Free energy of the Blume–Capel model on the bow-tie lattice with two types of bond

The infinite bow-tie lattice has sites A and B in each cell (x,y). With a bare letter meaning cell 0, the bonds of type 1 are the translates of A–B, A–B(−1,0), A–B(0,−1) and A–B(−1,−1); those of type 2 are the translates of A–A(1,0). Each site has a spin σ = +1, 0 or −1. The Boltzmann weight has a factor (2/3)^(σᵢσⱼ) for each bond of type 1, 6^(σᵢσⱼ) for each bond of type 2 and (1/8)^(σᵢ²) for each site. Z sums these weights on a box of N sites with free boundaries. Bound p = lim (ln Z)/N, which is −βf per site.

Bounds are rounded outwards (lower ones down, upper ones up). Gaps and percentages come from the printed numbers.

Give the states +, 0, − independent probabilities (1/10, 4/5, 1/10) on every site. By Gibbs–Bogoliubov, p is at least any state's entropy plus its mean log weight, here 0.6390 + (1/5) ln(1/8), so p ≥ 0.2231.

Order the sites by y, then x, then letter, and write the weight as a product of one factor W per site, which depends on that site and on a few earlier ones, its shield. Summing over the last site turns its W into a number R(shield), and so on backwards, so each site multiplies Z by between min R and max R. Moving a positive factor from some sites in one W to their translates in another leaves p unchanged, and can make R more even. Each site is numbered 0, and its shield 1, 2, … is the first k of its list, but always includes those before the semicolon, with which it interacts.
A: B(−1,0), A(−1,0), B(0,−1), B(−1,−1); B(1,−1), B(2,−1), B(3,−1), B(4,−1)
B: A; B(−1,0), B(1,−1), B(0,−1), B(−2,0), B(2,−1), B(−3,0), B(3,−1)
Shield states are listed up to reversing all spins.

With nothing moved, only the sites that interact with site 0 matter.
A: W = (2/3)^(σ₀σ₁ + σ₀σ₃ + σ₀σ₄) · 6^(σ₀σ₂) · (1/8)^(σ₀²). The 41 sums run from R(+00−) = 2×0.125 + 1 = 1.250 to R(+−++) = 0.006 + 1 + 2.531 = 3.537.
B: W = (2/3)^(σ₀σ₁) · (1/8)^(σ₀²), so R(+) = 1/12 + 1 + 3/16 = 61/48, R(0) = 2×1/8 + 1 = 5/4.
Hence, rounding outwards, 1.250 × 5/4 ≤ e^(2p) ≤ 3.538 × 61/48, and 0.223 ≤ p ≤ 0.752.

At k = 1, move factors from 2,4 of A to 0,3 of A and 1,2 of A to 0,1 of B.
A: W = (2/3)^(σ₀σ₁ + σ₀σ₃ + σ₀σ₄) · 6^(σ₀σ₂) · (1/8)^(σ₀²) · (5/6)^(σ₀σ₃ − σ₂σ₄) · (4/3)^(σ₁σ₂). The 41 sums run from R(+−−+) = 0.010 + 0.625 + 0.586 = 1.221 to R(++−−) = 1.500 + 1.111 + 0.013 = 2.624.
B: W = (2/3)^(σ₀σ₁) · (1/8)^(σ₀²) · (3/4)^(σ₀σ₁), so R(+) = 1/16 + 1 + 1/4 = 21/16, R(0) = 2×1/8 + 1 = 5/4.
Hence, rounding outwards, 1.221 × 5/4 ≤ e^(2p) ≤ 2.624 × 21/16, and 0.211 ≤ p ≤ 0.619.

Next, arbitrary moved factors are optimized for each side separately, the lower one by a local search. The upper bound is then the Markov entropy decomposition, which replaces the entropy per site by that of a site given its shield. Gaps are relative to Δ = p + 0.2877, the gain over uniformly random states, which is 0.588 at the midpoint of the best bounds.
k | shield states | p ≥ | p ≤ | gap/Δ | time
1 | 43 | 0.260 | 0.357 | 16% | 0.3 s
2 | 46 | 0.262 | 0.345 | 14% | 0.3 s
3 | 55 | 0.262 | 0.344 | 14% | 0.6 s
4 | 82 | 0.265 | 0.341 | 13% | 0.5 s
5 | 244 | 0.279 | 0.326 | 8.0% | 0.7 s
6 | 730 | 0.279 | 0.317 | 6.5% | 2 s
7 | 2,188 | 0.289 | 0.313 | 4.1% | 6 s
8 | 6,562 | 0.291 | 0.310 | 3.2% | 34 s

Adding B(1,−1) for A and B(−2,0) for B at k = 5 divides the gap by 1.6, while adding B(1,−1) for B at k = 3 removes 1.2% of it. The Bethe approximation, 0.2931, is not excluded by the bounds. At k = 5, the upper bound is 0.752 with nothing moved, 0.400 with one-site factors, 0.328 with pairs and 0.326 with triples, as with all factors.

The local distribution that attains the k = 8 upper bound has, uncertified, ⟨σᵢσⱼ⟩ = −0.095 on type 1, ⟨σᵢσⱼ⟩ = 0.316 on type 2 and ⟨σᵢ²⟩ = 0.374, against 0, 0 and 0.200 in the product state. With the weight (1/8)^(σᵢ²) changed to w^(σᵢ²), the bounds on p are these.
w | product state ≥ | k = 5 ≥ | k = 5 ≤
1/15 | 0.124 | 0.1444 | 0.1531
1/10 | 0.182 | 0.222 | 0.249
1/8 | 0.223 | 0.279 | 0.326
1/6 | 0.364 | 0.378 | 0.457
1/5 | 0.487 | 0.496 | 0.559
1/3 | 0.869 | 0.872 | 0.907